Two-electron density-matrix bounds for trioxidane (HOOOH) with its H1–O1–O2–O3 dihedral at 60°, (6e, 6o)

The model geometry is C2, with these bond lengths in Å: O1–O2, O2–O3 1.40; O1–H1, O3–H2 0.97. Angles: O3–O2–O1 108°, H1–O1–O2 103°. Dihedral: O3–O2–O1–H1 82°. From there the two halves turn rigidly about O1–O2, until the dihedral H1–O1–O2–O3 is 60°. H is the Coulomb Hamiltonian of 6 electrons in the 6 natural orbitals of a singlet CASSCF/cc-pVDZ solution, with 10 inner orbitals kept full. This finite model is defined by its integrals in double precision, and its lower bounds say nothing about the continuum.

Orbitals (main atomic weights):
1: σ(O3–H2); O3 2p 65%, H2 1s 29%
2: σ(O2–O3); O2 2p 54%, O3 2p 32%
3: σ(O1–O2); O2 2p 43%, O1 2p 38%
4: σ*(O–O); O2 2p 33%, O1 2p 25%, O3 2p 23%
5: σ*(O–O); O2 2p 50%, O3 2p 20%
6: σ*(O3–H2); H2 1s 60%, O3 2p 22%, non-valence 10%

The determinant Φ with occupations |222000⟩ lies at −225.5562 hartree. E is H's lowest singlet eigenvalue, in millihartree (mEh) from there, and −E will be called the correlation energy. How closely does each positivity condition bound E, and what does it forbid?

Energy bounds are rounded outwards (lower ones down, upper ones up). The gaps and percentages that follow come from the printed numbers, and are rounded down where marked ≥.

⟨H⟩ is linear in the one- and two-electron density matrices (the moments), so its minimum under conditions that every state obeys is a lower bound, here certified in interval arithmetic. The minimizing moments are called the optimum. With annihilators a, occupations n = a†a and their total N, ⟨B†B⟩ ≥ 0 for any linear combination B of monomials aa (D), a†a† (Q) or a†a (G). For aaa (T1) or a†aa (T2), the three-electron terms cancel in ⟨B†B + BB†⟩ ≥ 0. The moments are spin-invariant, and obey the sum rules ⟨X(N − 6)⟩ = ⟨XS_z⟩ = 0 for X = 1 or a†a. So the 6 electrons form 6 singlet and 9 triplet pairs, as do the 6 holes. The 372 distinct moments fill blocks of these sizes.
operators | size
D, Q, spin 0 | 21
D, Q, spin 1 | 15
G, spin 0 | 36
G, spin 1 | 36
T1, spin 1/2 | 70
T1, spin 3/2 | 20
T2, spin 1/2 | 216
T2, spin 3/2 | 90

H couples Φ by V = 231 mEh to a function with occupations |211110⟩ that lies Δ = 1663 above it, so those two alone reach about Δ/2 − √(V² + Δ²/4) = −31. Full CI (175 singlet functions) gives a state Ψ with the leading weights |222000⟩ 0.932, |211110⟩ 0.019, |202200⟩ 0.012, |220020⟩ 0.0093, |022002⟩ 0.0087, |220200⟩ 0.0054 and occupations 1.977, 1.943, 1.942, 0.063, 0.052, 0.023. Ψ proves E ≤ −118.768 and is numerically exact, so a lower bound's gap to that is its own slack. Among cheaper upper bounds, CISD (55 functions) gives −113.7, CISDT (120 functions) gives −114.0 and CISDTQ (165 functions) gives −118.710.

In the ladder, Pauli caps each spin orbital at one electron. An eigenvalue is the least value of a condition's mean square over B with coefficients of norm 1, and the last column has those below −10⁻⁵ of the next two conditions, at each optimum.
conditions | E ≥ | gap | gap over −E | seconds | eigenvalues
D | −2600 | 2481.232 | 2089% | 0.1 | Q −2.0, G −6.0
D+Pauli | −1977 | 1858.232 | 1565% | 0.1 | Q −1.0, G −3.0
DQ | −391 | 272.232 | 229% | 0.2 | G −0.84, T1 −0.36
DG | −125.68 | 6.912 | 5.8% | 0.3 | Q −0.025, T1 −0.022
DQG | −123.87 | 5.102 | 4.3% | 0.3 | T1 −0.0050, T2 −0.0077
DQG+T1 | −120.199 | 1.431 | 1.2% | 0.6 | T2 −0.0034
DQG+T2 | −119.052 | 0.284 | 0.24% | 2.4 | T1 −0.00001
DQG+T1+T2 | −119.045 | 0.277 | 0.23% | 3.0 | –

D alone lets orbital 1 [σ(O3–H2)] hold 2.83 electrons, and Pauli closes 25% of the D gap.

The D+Pauli optimum violates Q, for example on orbital 1 [σ(O3–H2)]. For B = a†₁↑a†₁↓, B†B = (1−n₁↑)(1−n₁↓) = 1 − n₁↑ − n₁↓ + n₁↑n₁↓ has the mean 0.010 in Ψ, but −0.925 in that optimum. In all, Q closes 85% of the D+Pauli gap. Imposing this inequality alone gives E ≥ −1617, or 23% of the gain from Q.

The DQ optimum violates G, for example on orbitals 4, 5 [σ*(O–O)] and 6 [σ*(O3–H2)]. Take B₁ = a†₅↑a₆↓ and B₂ = a†₄↑a₆↓.
rounded mean of | Ψ | DQ
B₁†B₁ = (1−n₅↑)n₆↓ = n₆↓ − n₅↑n₆↓ | 0.011 | −0.028
B₂†B₂ = (1−n₄↑)n₆↓ = n₆↓ − n₄↑n₆↓ | 0.010 | −0.041
B₁†B₂ = −n₆↓a†₄↑a₅↑ | 0.001 | −0.145
The last column's −0.041 for B₂ is already impossible, and the cross term makes it worse. For B = B₁ + B₂, ⟨B†B⟩ = −0.028 − 0.041 − 2×0.145 = −0.359, against 0.023 in Ψ. In all, G closes 98% of the DQ gap. Imposing this 2×2 block alone gains next to nothing. All of G on these 3 orbitals gives E ≥ −388, or 1.1% of the gain from G.

The DG optimum violates Q, for example on orbitals 2 [σ(O2–O3)] and 4 [σ*(O–O)]. Take B₁ = a†₄↑a†₄↓ and B₂ = a†₂↑a†₂↓.
rounded mean of | Ψ | DG
B₁†B₁ = (1−n₄↑)(1−n₄↓) = 1 − n₄↑ − n₄↓ + n₄↑n₄↓ | 0.9552 | 0.9607
B₂†B₂ = (1−n₂↑)(1−n₂↓) = 1 − n₂↑ − n₂↓ + n₂↑n₂↓ | 0.0170 | 0.0159
B₁†B₂ = a₄↓a₄↑a†₂↑a†₂↓ = a†₂↑a†₂↓a₄↓a₄↑ | −0.1077 | −0.1349
In the last column the cross term's size exceeds the Cauchy–Schwarz limit √(0.9607×0.0159) = 0.1236. For B = B₁ + 6B₂, ⟨B†B⟩ = 0.9607 + 36×0.0159 − 12×0.1349 = −0.0857, against 0.2748 in Ψ. In all, Q closes 26% of the DG gap. Imposing this 2×2 block alone gives E ≥ −125.64, or 2.2% of the gain from Q. All of Q on these 2 orbitals gives E ≥ −125.64, or 2.2% of that gain.

The DQG optimum violates T1, for example on orbitals 3 [σ(O1–O2)] and 4, 5 [σ*(O–O)]. Take B₁ = a₄↓a₄↑a₃↑ and B₂ = a₅↓a₅↑a₃↑ (braces are anticommutators).
rounded mean of | Ψ | DQG
{B₁†, B₁} = n₃↑n₄↑n₄↓ + (1−n₃↑)(1−n₄↑)(1−n₄↓) = 1 − n₃↑ − n₄↑ − n₄↓ + n₃↑n₄↑ + n₃↑n₄↓ + n₄↑n₄↓ | 0.0217 | 0.0268
{B₂†, B₂} = n₃↑n₅↑n₅↓ + (1−n₃↑)(1−n₅↑)(1−n₅↓) | 0.0087 | 0.0033
{B₁†, B₂} = [n₃↑ + (1−n₃↑)]a†₄↑a†₄↓a₅↓a₅↑ = a†₄↑a†₄↓a₅↓a₅↑ | 0.0120 | 0.0121
In the last column the cross term's size exceeds the Cauchy–Schwarz limit √(0.0268×0.0033) = 0.0094. For B = B₁ − 2B₂, ⟨B†B + BB†⟩ = 0.0268 + 4×0.0033 − 4×0.0121 = −0.0084, against 0.0085 in Ψ. In all, T1 closes 72% of the DQG gap. Imposing this 2×2 block alone gives E ≥ −123.81, or 1.6% of the gain from T1. All of T1 on these 3 orbitals gives E ≥ −123.66, or 5.7% of that gain.

The DQG optimum violates T2, for example on orbitals 2 [σ(O2–O3)], 3 [σ(O1–O2)] and 4, 5 [σ*(O–O)]. Take B₁ = a†₂↓a₄↓a₃↑ and B₂ = a†₃↓a₅↓a₃↑.
rounded mean of | Ψ | DQG
{B₁†, B₁} = (1−n₂↓)n₃↑n₄↓ + n₂↓(1−n₃↑)(1−n₄↓) = n₂↓ − n₂↓n₃↑ − n₂↓n₄↓ + n₃↑n₄↓ | 0.0253 | 0.0283
{B₂†, B₂} = n₃↑(1−n₃↓)n₅↓ + (1−n₃↑)n₃↓(1−n₅↓) | 0.0139 | 0.0088
{B₁†, B₂} = −[n₃↑ + (1−n₃↑)]a†₃↓a†₄↓a₅↓a₂↓ = −a†₃↓a†₄↓a₅↓a₂↓ | 0.0170 | 0.0188
In the last column the cross term's size exceeds the Cauchy–Schwarz limit √(0.0283×0.0088) = 0.0158. For B = B₁ − 2B₂, ⟨B†B + BB†⟩ = 0.0283 + 4×0.0088 − 4×0.0188 = −0.0117, against 0.0129 in Ψ. In all, T2 closes 94% of the DQG gap. Imposing this 2×2 block alone gives E ≥ −123.62, or 5.2% of the gain from T2. All of T2 on these 4 orbitals gives E ≥ −122.04, or 38% of that gain.

T2 closes 81% of the DQG+T1 gap. Its eigenvalue −0.0034 at that optimum belongs to B = 0.31 n₃↓a₃↑ − 0.29 n₅↑a₃↑ − 0.26 n₄↑a₂↑ − 0.25 n₄↓a₃↑ − 0.25 n₅↓a₃↑ + …

The optima's moments, here and above, are uncertified. In this selection, n with no arrow counts both spins, and S is an orbital's spin.
rounded mean of | Ψ | DQG+T1+T2 | DQG+T1 | DQG | DQ
n₁ | 1.977 | 1.976 | 1.976 | 1.975 | 1.535
n₂ | 1.943 | 1.943 | 1.941 | 1.937 | 1.647
n₃ | 1.942 | 1.941 | 1.940 | 1.941 | 1.572
n₄ | 0.063 | 0.063 | 0.065 | 0.064 | 0.396
n₅ | 0.052 | 0.053 | 0.054 | 0.058 | 0.385
n₆ | 0.023 | 0.023 | 0.024 | 0.025 | 0.465
a†₄↑a†₄↓a₂↓a₂↑ | −0.108 | −0.108 | −0.111 | −0.128 | −0.199
a†₅↑a†₅↓a₃↓a₃↑ | −0.098 | −0.098 | −0.100 | −0.118 | −0.170
a†₆↑a†₆↓a₁↓a₁↑ | −0.096 | −0.096 | −0.096 | −0.099 | −0.114
S₄·S₅ | −0.017 | −0.017 | −0.017 | −0.015 | 0.026
S₂·S₃ | −0.014 | −0.014 | −0.014 | −0.013 | 0.021

So −119.045 ≤ E ≤ −118.768. CISD provably holds at least 113.7/123.87 ≥ 91.7% of the correlation energy by DQG, and 113.7/119.045 ≥ 95.5% by DQG+T1+T2.